Lowest level of a hexomino with repulsive walls

A · · ·
B · · ·
C D E F

In the union of these 6 unit squares, a particle has the energy ∫|∇ψ|² + ∮αψ², so that ∂ψ/∂n + αψ = 0 on the boundary. Here α = 2 on every wall. Bound the lowest eigenvalue λ, in the continuum. Where is the coarse lower bound's slack?

Bounds are rounded outwards (lower ones down, upper ones up). Gaps come from the printed bounds.

A constant ψ gives λ ≤ (2×14)/6 = 14/3. Along a straight run of squares, the energy per unit probability is at least the lowest level of an interval with the same length and end coefficients.

direction | runs | length | α at the ends | level ≥
along x | A, B | 1 | 2, 2 | 2.960
along x | CDEF | 4 | 2, 2 | 0.399
along y | ABC | 3 | 2, 2 | 0.631
along y | D, E, F | 1 | 2, 2 | 2.960

No square's two runs are cheaper than C's, so slicing gives λ ≥ 1.03.

From above, try a piecewise bilinear ψ with these corner values:

 3  3  ·  ·  ·
10  9  ·  ·  ·
14 18 11  7  2
 6 15 12  7  2

Summed over A to F, ∫|∇ψ|² = (256 + 292 + 460 + 172 + 124 + 150)/6 = 727/3 and ∫ψ² = (1534 + 5992 + 6544 + 7138 + 3142 + 804)/36 = 12577/18. The integral of ψ² is 3815/3 where α = 2. So λ ≤ 50142/12577 ≤ 3.987.

Hersch's method gives each shared edge its own number p, and adds p∫ψ² over that edge to the energy on one side and −p∫ψ² on the other, which changes nothing in total. Each square then separates into intervals with these Robin coefficients at their ends (α at walls), and λ is at least the lowest square's level. The table gives each interval's two coefficients and its ground state, with rounded constants and coordinates measured within the square, and adds up the exact levels, each rounded down.

square | x ends: ground state | y ends: ground state | level ≥
A | (2, 2): cos(1.72x − 0.86) | (−0.63, 2): sin(0.275(1−y) + 0.14) | 2.960 + 0.075 = 3.035
B | (2, 2): cos(1.72x − 0.86) | (−0.34, 0.63): sin(0.263(1−y) + 0.40) | 2.960 + 0.069 = 3.029
C | (2, 0.2): sin(1.20x + 0.54) | (2, 0.34): sin(1.27y + 0.56) | 1.432 + 1.607 = 3.039
D | (−0.2, 0.34): cos(0.262x + 0.65) | (2, 2): cos(1.72y − 0.86) | 0.068 + 2.960 = 3.028
E | (−0.34, 0.63): sin(0.263(1−x) + 0.40) | (2, 2): cos(1.72y − 0.86) | 0.069 + 2.960 = 3.029
F | (−0.63, 2): sin(0.275(1−x) + 0.14) | (2, 2): cos(1.72y − 0.86) | 0.075 + 2.960 = 3.035

Hence λ ≥ 3.028, set by D. Subdividing tightens this. Each row below uses the optimal p on its grid for the lower bound, and Rayleigh–Ritz with piecewise biquadratic functions for the upper one. Graded parts grow as 1:3:5:… from both ends.

parts per side | numbers p | functions | lower | upper | gap/upper | time
1 | 5 | 39 | 3.033 | 3.066 | 1.1% | 4 ms
2 equal | 34 | 125 | 3.049 | 3.063 | 0.46% | 8 ms
4 graded | 164 | 441 | 3.0583 | 3.0620 | 0.12% | 20 ms
8 graded | 712 | 1649 | 3.06090 | 3.06187 | 0.032% | 50 ms
16 graded | 2960 | 6369 | 3.06161 | 3.06186 | 0.0082% | 0.3 s

With undivided squares, the best p makes all 6 levels equal, and their Lagrange multipliers act as probabilities. On the best trial state the 6 inequalities have a total slack of 3.06186 − 3.033 ≈ 0.029. The shares, uncertified, are:

square | multiplier | trial probability | slack
C | 26.6% | 27.1% | 59.7%
D | 27.4% | 27.0% | 17.3%
B | 21.8% | 21.0% | 22.8%
E | 14.0% | 14.5% | 0.2%
A | 6.2% | 6.2% | <0.1%
F | 4.0% | 4.2% | <0.1%